Frustrating spins 1 on a triangulated polyhedron with 7 vertices

All 7 sites have spin s = 1. H = Σ J Sᵢ·Sⱼ over 15 bonds:
J = 1 on 1–2, 1–4, 1–6, 2–3, 3–4, 3–7, 4–5, 5–6, 5–7
J = x on 2–4, 2–6, 2–7, 4–6, 4–7, 6–7
As x rises from 0, bound the first point x* at which the ground state's total spin changes.

Bounds are rounded outwards (lower ones down, upper ones up), and the intercepts and slopes of the states' lines are rounded up. Percentages come from the printed bounds.

Write H = A + xB. For x ≤ 0, Lieb–Mattis applies to the sublattices {1,3,5} and {2,4,6,7}, of spins 3×1 = 3 and 4×1 = 4, so S = 1. Let E be the lowest energy with S = 1, and F that of the other 7 sectors. Certified diagonalization (<0.1 s) gives, at x = 0:
S | multiplets | energy ≥ | slope ⟨B⟩ ≤
0 | 36 | −9.923 | 1.661
1 | 91 | −11.735 | 5.646
2 | 105 | −10.195 | 5.661
3 | 84 | −7.888 | 5.685
4 | 49 | −4.823 | 5.704
The 3 sectors left out have energy ≥ −1.006.

Split B into solvable pieces, with S(…) summing spins:
  0.5 S(2,4,6,7)² ≥ 0
Subtract the squares' s(s+1) terms, 2×2 = 4. So B ≥ −4. By Weyl, F ≥ −10.195 − 4x while E's state at x = 0 gives E ≤ −11.734 + 5.646x, so x* ≥ 1.539/9.646 ≥ 0.159.

E and F are concave, so they lie above their chords and below their states' lines ⟨A⟩ + x⟨B⟩. The spin holds while one of E's lines is under F's chords, and has changed once one of F's lines is under E's chords. A coarse scan first finds the spin changed at x = 0.5, so start there.
x = 0.5: E ≥ −9.017 with line −11.559 + 5.086x, and F ≥ −9.162 (S = 0) with line −9.823 + 1.323x.
  −11.559 + 5.086x minus F's chord is −1.364 at 0 and 0.146 at 0.5, so x* ≥ 0.5×1.364/1.51 ≥ 0.451.
  −9.823 + 1.323x minus E's chord is 1.912 at 0 and −0.1445 at 0.5, so x* ≤ 0.5×1.912/2.0565 ≤ 0.465.
x = 0.46: E ≥ −9.222 with line −11.6018 + 5.1738x, and F ≥ −9.2158 (S = 0) with line −9.8441 + 1.3661x.
  [0, 0.46] is safe: at worst, at 0.46, −9.221 < −9.216.
  −11.6018 + 5.1738x minus F's chord is −0.006052 at 0.46 and 0.1471 at 0.5, so x* ≥ 0.46 + 0.04×0.006052/0.153152 ≥ 0.4615.
  −9.8441 + 1.3661x minus E's chord is 0.006306 at 0.46 and −0.14405 at 0.5, so x* ≤ 0.46 + 0.04×0.006306/0.150356 ≤ 0.4617.

So 0.4615 ≤ x* ≤ 0.4617. The width is 0.043% of the lower end, and Weyl's bound reached 34% of that end. To first order in x, S = 0 would cross at (−9.923 + 11.735)/(5.646 − 1.661) ≈ 0.455. Classical spins start to cant near 0.417. Further diagonalization finds a ground state with S = 0 at x = 0.463 and 0.5; S = 1 at x = 1, 1.5, 2, 3, 5 and 10.